Bounds on the magnetization curve of the spin-1 Heisenberg antiferromagnet on the triangle-decorated CdSO₄ net, J = (1/3, 1, 1, 1/2)

Spins 1 sit on the infinite CdSO₄ net with an extra site joined to both ends of every bond. Its 3D cell has six sites (A1, A2, B1, B2, C1, C2), and A1(1,0,0) is A1 shifted by (1,0,0) cells. Each cell's twelve bonds form four symmetry classes:
class 1, J₁ = 1/3: A1–A1(1,0,0), A2–A2(0,1,0) (original bonds, making chains)
class 2, J₂ = 1: A1–B1, A1–B1(−1,0,0), A2–B2, A2–B2(0,1,0) (making chains)
class 3, J₃ = 1: A1–A2, A1–A2(0,0,−1) (original bonds, making chains)
class 4, J₄ = 1/2: A1–C1, A1–C2, A2–C1, A2–C2(0,0,1) (making chains)
H = Σ J Sᵢ·Sⱼ − h Σ Sᶻᵢ counts each bond once, with ħ = 1. Bound the ground-state energy per site e at every h ≥ 0, and the field h* at which all spins become polarized.

Decimal bounds and ranges are rounded outwards (lower ends down, upper ends up), the cone's coefficient of sin²θ up and its highest h down. Gaps and the trial energy's size come from the rounded bounds.

Let c₁, c₂, c₃, c₄ be the mean of ⟨S·S⟩ over each class, and m that of ⟨Sᶻ⟩, which by site letter is m = (1/3)m(A) + (1/3)m(B) + (1/3)m(C). Then e = (1/9)c₁ + (2/3)c₂ + (1/3)c₃ + (1/3)c₄ − hm. A piece with total spin T has Tᶻ ≤ T, so any rising line under its levels, plotted against T, is an operator inequality in Tᶻ. Averaged over the piece's symmetry copies, it holds for these means in any state. S₁, S₂, … are a piece's spins as listed, and a sum of spins shares its letter with its quantum number.

The bond A1–A1(1,0,0) has levels −2, −1, 1 at T = 0, 1, 2, so c₁ ≥ max[−2, 2m(A) − 2, 4m(A) − 3].
The bond A1–B1 likewise gives c₂ ≥ max[−2, m(A) + m(B) − 2, 2m(A) + 2m(B) − 3].
The bond A1–A2 likewise gives c₃ ≥ max[−2, 2m(A) − 2, 4m(A) − 3].
The bond A1–C1 likewise gives c₄ ≥ max[−2, m(A) + m(C) − 2, 2m(A) + 2m(C) − 3].
(a) On the three-arm star {A1, B1, C1, B1(−1,0,0)}, K = S₂+S₃+S₄ and T = S₁+K give S₁·K = (1/2)T(T+1) − (1/2)K(K+1) − 1. Its lowest level for each T is −2, −3, −4, −1, 3 at T = 0, 1, 2, 3, 4, and Tᶻ averages to m(A) + 2m(B) + m(C). So
  2c₂ + c₄ ≥ max[−4, 3m(A) + 6m(B) + 3m(C) − 10, 4m(A) + 8m(B) + 4m(C) − 13].
(b) On the 5-site piece {A1, A2, A2(0,0,−1), B1, A1(1,0,0)}, K = S₄+S₅, L = S₂+S₃+K and T = S₁+L give S₁·L + S₄·S₅ = (1/2)T(T+1) − (1/2)L(L+1) + (1/2)K(K+1) − 3. Its lowest level for each T is −4, −5, −5, −4, 0, 5 at T = 0, 1, 2, 3, 4, 5, and Tᶻ averages to 4m(A) + m(B). So
  c₁ + 2c₂ + 2c₃ ≥ max[−5, 4m(A) + m(B) − 7, 16m(A) + 4m(B) − 16, 20m(A) + 5m(B) − 20].
(c) On the triangle {A1, A2, C1}, T = S₁+S₂+S₃ gives S₁·S₂ + S₁·S₃ + S₂·S₃ = (1/2)T(T+1) − 3. Its lowest level for each T is −3, −2, 0, 3 at T = 0, 1, 2, 3, and Tᶻ averages to 2m(A) + m(C). So
  c₃ + 2c₄ ≥ max[−3, 2m(A) + m(C) − 3, 4m(A) + 2m(C) − 4, 6m(A) + 3m(C) − 6].
(d) The triangle {A1, B1, A1(1,0,0)} has the levels of (c), and Tᶻ averages to 2m(A) + m(B). So
  c₁ + 2c₂ ≥ max[−3, 2m(A) + m(B) − 3, 4m(A) + 2m(B) − 4, 6m(A) + 3m(B) − 6].

Minimizing e under these, with c₁ ≤ 1, c₂ ≤ 1, c₃ ≤ 1, c₄ ≤ 1, |m(A)| ≤ 1, |m(B)| ≤ 1 and |m(C)| ≤ 1, gives a broken line:
h | optimal c₁, c₂, c₃, c₄ | optimal m(A), m(B), m(C) | e ≥
0 to 4/5 | 1, −8/5, −7/5, −4/5 | −1/2, 3/4, 1 | −76/45 − (5/12)h
4/5 to 2 | 1, −5/3, −4/3, −2/3 | −1/3, 2/3, 1 | −5/3 − (4/9)h
2 to 121/51 | 7/19, −31/19, −20/19, −14/19 | −5/19, 12/19, 1 | −281/171 − (26/57)h
121/51 to 8/3 | 1/3, −4/3, −4/3, −1/3 | 0, 2/3, 1 | −38/27 − (5/9)h
8/3 to 29/10 | 1, −9/7, −12/7, −1/7 | 0, 5/7, 1 | −86/63 − (4/7)h
29/10 to 3 | 1, −7/6, −11/6, 1/12 | 1/12, 3/4, 1 | −5/4 − (11/18)h
3 to 13/3 | 3/8, −17/16, −13/8, 3/16 | 3/16, 3/4, 1 | −55/48 − (31/48)h
13/3 to 53/9 | −3/7, −4/7, −12/7, 1/7 | 1/7, 13/14, 1 | −20/21 − (29/42)h
53/9 to 19/3 | −7/8, −5/16, −7/4, 1/8 | 1/8, 1, 1 | −61/72 − (17/24)h
19/3 to 9 | −1/2, 1/4, −1, 1/2 | 1/2, 1, 1 | −1/18 − (5/6)h
above 9 | 1, 1, 1, 1 | 1, 1, 1 | 13/9 − h
As e is concave in h, and its slope is at least −1, only the corners need proof, each by a positive combination of the inequalities. For example:
  h = 0: e = (1/45)(−c₁) + (1/5)(2c₂ + c₄) + (2/15)(c₁ + 2c₂ + 2c₃) + (1/15)(c₃ + 2c₄) ≥ −1/45 − 4/5 − 2/3 − 1/5 = −76/45
  h = 29/10: e = (11/30)(−m(C)) + (1/180)(−c₁) + (1/6)(c₂ − m(A) − m(B)) + (2/15)(2c₂ + c₄ − 3m(A) − 6m(B) − 3m(C)) + (7/60)(c₁ + 2c₂ + 2c₃) + (1/10)(c₃ + 2c₄ − 4m(A) − 2m(C)) ≥ −11/30 − 1/180 − 1/3 − 4/3 − 7/12 − 2/5 = −136/45
  h = 9: e = (8/9)(−m(B)) + (35/18)(−m(C)) + (5/18)(c₃ − 4m(A)) + (2/9)(2c₂ + c₄ − 4m(A) − 8m(B) − 4m(C)) + (1/18)(c₃ + 2c₄ − 6m(A) − 3m(C)) + (1/9)(c₁ + 2c₂ − 6m(A) − 3m(B)) ≥ −8/9 − 35/18 − 5/6 − 26/9 − 1/3 − 2/3 = −68/9

Trial states give upper bounds. In the cone state the spins have azimuth 0° at A1, 150° at A2, 180° at B1, 330° at B2, 255° at C1, 255° at C2 in every cell, and one polar angle θ. So e ≤ −0.9305 sin²θ + (13/9) cos²θ − h cos θ, which is least at cos θ ≈ 0.2105 h, up to 1.
State 1 has A1 and B2 down and the rest up: c₁ = 1, c₂ = −1, c₃ = −1, c₄ = 0 and m = 1/3, so e ≤ −8/9 − (1/3)h.
State 2 has A1 down and the rest up: c₁ = 1, c₂ = 0, c₃ = −1, c₄ = 0 and m = 2/3, so e ≤ −2/9 − (2/3)h.
State 3 has all spins up: c₁ = 1, c₂ = 1, c₃ = 1, c₄ = 1 and m = 1, so e ≤ 13/9 − h.

The pieces are added one at a time below. Gaps are relative to 0.930, the size of the trial energy at h = 0. The last column is what the inequalities allow once e is at most the trial energy, before that is rounded.
h | e ≥ from bonds | with (a) | with (b) | with (c) | with (d) | e ≤ | gap | m over its saturated value
0 | −2.889 | −2.223 | −1.889 | −1.689 | −1.689 | −0.930 (cone) | 82% | ≤ 0.70
2 | −3.556 | −3.223 | −2.723 | −2.556 | −2.556 | −1.555 (state 2) | 108% | ≤ 0.86
4 | −4.556 | −4.223 | −3.857 | −3.767 | −3.730 | −2.888 (state 2) | 91% | 0.30 to 0.94
6 | −5.889 | −5.278 | −5.278 | −5.231 | −5.098 | −4.555 (state 3) | 58% | 0.50 to 1.00
8 | −7.223 | −6.778 | −6.778 | −6.778 | −6.723 | −6.555 (state 3) | 18% | 0.73 to 1.00

Above h = 9 the lower bound equals the polarized state's energy, so h* ≤ 9. The cone is lower than that state up to h = 4.749. Small tilts εu, with u = 1, −1, 0, 0, 0, 0 on A1, A2, B1, B2, C1, C2 and reversed with each step along the first or second axis, do better. As Σ(uᵢ − uⱼ)² is 8, 4, 8 and 4 by class, they change a cell's energy by ε²/2 times hΣSᵢuᵢ² − ΣJSᵢSⱼ(uᵢ − uⱼ)² = 2h − 50/3, which is negative for h < 25/3. So 8.333 ≤ h* ≤ 9.000.